One electron on the bare nuclei of C₃H₅NO₂ (SMILES N/C=C/C(=O)O)

The 11 nuclei of C₃H₅NO₂ are fixed by this idealized Z-matrix, in bohr and degrees:
N1
C2 N1 2.6
C3 C2 2.55 N1 127
C4 C3 2.75 C2 120 N1 180
O5 C4 2.3 C3 128 C2 0
O6 C4 2.55 C3 110 C2 180
H7 N1 1.9 C2 114 C3 −150
H8 N1 1.9 C2 115 C3 −20
H9 C2 2.05 N1 113 H7 30
H10 C3 2.05 C2 122 N1 0
H11 O6 1.85 C4 104 C3 180
One nonrelativistic electron in ℝ³ has H = −½Δ − Σ Zᵢ/rᵢ in atomic units. We enclose the deepest levels of this ion, C₃H₅NO₂⁴⁵⁺.

Bounds are rounded outwards (lower ones down, upper ones up). Percentages come from the printed numbers.

Near a nucleus Z, the other 10 attract by Φ + U₁ + U₂ + …, where the multipole Uₗ has the angular mean square (Mₗrˡ)²/(2l+1), so M₁ is the field. Its 1s level should be near e = −Z²/2 − Φ. Distances are shown rounded, but all sums use them unrounded.
N1: Φ = 6/2.6 + 6/4.61 + 6/7.07 + 8/8.05 + 8/8.95 + 2×1/1.9 + 1/3.89 + 1/5.21 + 1/10.4 ≈ 7.942, so e ≈ −32.442. The fields, 0.89 from C2, 0.28 from C3, 0.28 from H7, 0.28 from H8 and 6 more, combine to M₁ = 1.36; M₂ = 0.407 and M₃ = 0.237.
C2: Φ = 7/2.6 + 6/2.55 + 6/4.59 + 8/5.46 + 8/6.72 + 1/3.79 + 1/3.81 + 1/2.05 + 1/4.03 + 1/8.05 ≈ 10.395, so e ≈ −28.395. The fields, 1.0 from N1, 0.92 from C3, 0.28 from C4, 0.27 from O5 and 6 more, combine to M₁ = 0.807; M₂ = 0.669 and M₃ = 0.273.
C3: Φ = 7/4.61 + 6/2.55 + 6/2.75 + 8/4.54 + 8/4.34 + 1/6.11 + 1/4.99 + 1/3.99 + 1/2.05 + 1/5.89 ≈ 10.929, so e ≈ −28.929. The fields, 0.92 from C2, 0.79 from C4, 0.42 from O6, 0.39 from O5 and 6 more, combine to M₁ = 0.986; M₂ = 0.613 and M₃ = 0.249.
C4: Φ = 7/7.07 + 6/4.59 + 6/2.75 + 8/2.3 + 8/2.55 + 1/8.33 + 1/7.69 + 1/4.99 + 1/4.13 + 1/3.49 ≈ 12.073, so e ≈ −30.073. The fields, 1.5 from O5, 1.2 from O6, 0.79 from C3, 0.28 from C2 and 6 more, combine to M₁ = 0.231; M₂ = 0.822 and M₃ = 0.464.
O5: Φ = 7/8.05 + 6/5.46 + 6/4.54 + 6/2.3 + 8/4.24 + 1/8.95 + 1/9.07 + 1/4.92 + 1/6.28 + 1/4.22 ≈ 8.605, so e ≈ −40.605. The fields, 1.1 from C4, 0.44 from O6, 0.29 from C3, 0.20 from C2 and 6 more, combine to M₁ = 2.03; M₂ = 0.602 and M₃ = 0.224.
O6: Φ = 7/8.95 + 6/6.72 + 6/4.34 + 6/2.55 + 8/4.24 + 1/10.4 + 1/9.15 + 1/7.46 + 1/4.62 + 1/1.85 ≈ 8.391, so e ≈ −40.391. The fields, 0.92 from C4, 0.44 from O5, 0.32 from C3, 0.29 from H11 and 6 more, combine to M₁ = 1.75; M₂ = 0.468 and M₃ = 0.195.

Cutting space into disjoint balls and their exterior, with Neumann conditions, lowers every level. For a nucleus alone in a ball of radius d, the slopes of hydrogen's regular s and p solutions at Zd give floors, in units of Z²: O (d = 0.9) has its first two levels above −0.501×64 and −0.167×64; N (d = 0.8) has its first two levels above −0.503×49 and −0.181×49; C (d = 0.8) has its first two levels above −0.509×36 and −0.193×36; H (d = 0.5) has no level under −3.056. In C4's ball the others attract by at most Σ Z/(distance − 0.8) ≈ 7/6.27 + 6/3.79 + 6/1.95 + 8/1.5 + 8/1.75 + 1/7.53 + 1/6.89 + 1/4.19 + 1/3.33 + 1/2.69, which rounds up to 16.9. The exterior's potential is harmonic, so it is lowest on some ball's surface. For each ball, here are that attraction, the floors under its first two levels, and the floor under the potential on its surface.
ball | others | first | second | surface
N1 | 10.5 | −35.2 | −19.4 | −19.3
C2 | 13.9 | −32.3 | −20.9 | −21.4
C3 | 14.5 | −32.9 | −21.5 | −22.0
C4 | 16.9 | −35.3 | −23.9 | −24.4
O5 | 11.7 | −43.8 | −22.4 | −20.6
O6 | 11.4 | −43.5 | −22.1 | −20.3
H11 (the worst H) | 13.2 | −16.3 | – | −15.2
So at most 6 levels lie under ρ = −24.4, set by C4's surface, and the ground energy is at least −43.8, against −1058 for the united atom.

With that count, Temple's lower bound lies about σ²/(−24.4 − e) under the energy of a trial function with variance σ². A plain 1s has σ² ≈ M₁²/Z² + 9M₂²/2Z⁴ + 45M₃²/Z⁶. The factor 1 + Σ Uₗ(1/(lZ²) + r/((l+1)Z)), over l ≤ L, cancels those multipoles and gains about 9M₁²/4Z⁴ + 15M₂²/2Z⁶ + 525M₃²/8Z⁸.
N1: σ² ≈ 1.36²/49 + 0.407²/534 + 0.237²/2614 ≈ 0.038, and with every remainder bounded it is at most 0.039, costing 0.039/8.04 = 0.0049. Polarizing gains 0.0017 + 1.1×10⁻⁵ + 6.4×10⁻⁷, and leaves σ² ≤ 0.00047, 5.9×10⁻⁵, 3.1×10⁻⁵ for L = 1, 2, 3.
C2: σ² ≈ 0.807²/36 + 0.669²/288 + 0.273²/1037 ≈ 0.020, and with every remainder bounded it is at most 0.020, costing 0.020/4.00 = 0.0050. Polarizing gains 0.0011 + 7.2×10⁻⁵ + 2.9×10⁻⁶, and leaves σ² ≤ 0.0018, 0.00013, 2.9×10⁻⁵ for L = 1, 2, 3.
C3: σ² ≈ 0.986²/36 + 0.613²/288 + 0.249²/1037 ≈ 0.028, and with every remainder bounded it is at most 0.029, costing 0.029/4.53 = 0.0064. Polarizing gains 0.0017 + 6.0×10⁻⁵ + 2.4×10⁻⁶, and leaves σ² ≤ 0.0015, 0.00012, 3.7×10⁻⁵ for L = 1, 2, 3.
C4: σ² ≈ 0.231²/36 + 0.822²/288 + 0.464²/1037 ≈ 0.0040, and with every remainder bounded it is at most 0.0043, costing 0.0043/5.67 = 0.00076. Polarizing gains 9.3×10⁻⁵ + 0.00011 + 8.4×10⁻⁶, and leaves σ² ≤ 0.0028, 0.00029, 3.2×10⁻⁵ for L = 1, 2, 3.
O5: σ² ≈ 2.03²/64 + 0.602²/910 + 0.224²/5825 ≈ 0.065, and with every remainder bounded it is at most 0.065, costing 0.065/16.2 = 0.0040. Polarizing gains 0.0023 + 1.0×10⁻⁵ + 2.0×10⁻⁷, and leaves σ² ≤ 0.00061, 5.5×10⁻⁵, 4.2×10⁻⁵ for L = 1, 2, 3.
O6: σ² ≈ 1.75²/64 + 0.468²/910 + 0.195²/5825 ≈ 0.048, and with every remainder bounded it is at most 0.049, costing 0.049/16.0 = 0.0031. Polarizing gains 0.0017 + 6.3×10⁻⁶ + 1.5×10⁻⁷, and leaves σ² ≤ 0.00036, 3.3×10⁻⁵, 2.4×10⁻⁵ for L = 1, 2, 3.

Lehmann's method treats the 6 functions together: if (H−λ)(H−ρ) is negative on the span of m of them, m levels lie between λ and ρ. Terms between sites are bounded by Cauchy–Schwarz. This and Ritz's upper bounds take 0.9 s of interval arithmetic. The table has each level's enclosure without polarization, its widths before rounding as L grows, and the best enclosure.
level | near | L=0 | widths at L=1, 2, 3 | best | width/Φ
1 | O5 | [−40.6091, −40.6050] | 4×10⁻⁵, 3×10⁻⁶, 2×10⁻⁶ | [−40.607333, −40.607329] | 5×10⁻⁵%
2 | O6 | [−40.3936, −40.3905] | 2×10⁻⁵, 2×10⁻⁶, 1×10⁻⁶ | [−40.392230, −40.392227] | 4×10⁻⁵%
3 | N1 | [−32.4471, −32.4422] | 6×10⁻⁵, 7×10⁻⁶, 3×10⁻⁶ | [−32.444058, −32.444053] | 6×10⁻⁵%
4 | C4 | [−30.07380, −30.07304] | 0.0005, 5×10⁻⁵, 8×10⁻⁶ | [−30.073267, −30.073259] | 7×10⁻⁵%
5 | C3 | [−28.9350, −28.9285] | 0.0003, 3×10⁻⁵, 1×10⁻⁵ | [−28.930325, −28.930315] | 9×10⁻⁵%
6 | C2 | [−28.3997, −28.3946] | 0.0004, 3×10⁻⁵, 1×10⁻⁵ | [−28.395856, −28.395846] | 0.0001%

The O levels spread over at least 0.215, from O5 up to O6. The C levels spread over at least 1.67, from C4 up to C2. To more digits O5's e is in [−40.6050495, −40.6050494], so level 1 lies between 0.00227 and 0.00229 below it. The balls' −43.8 was 7.9% too low.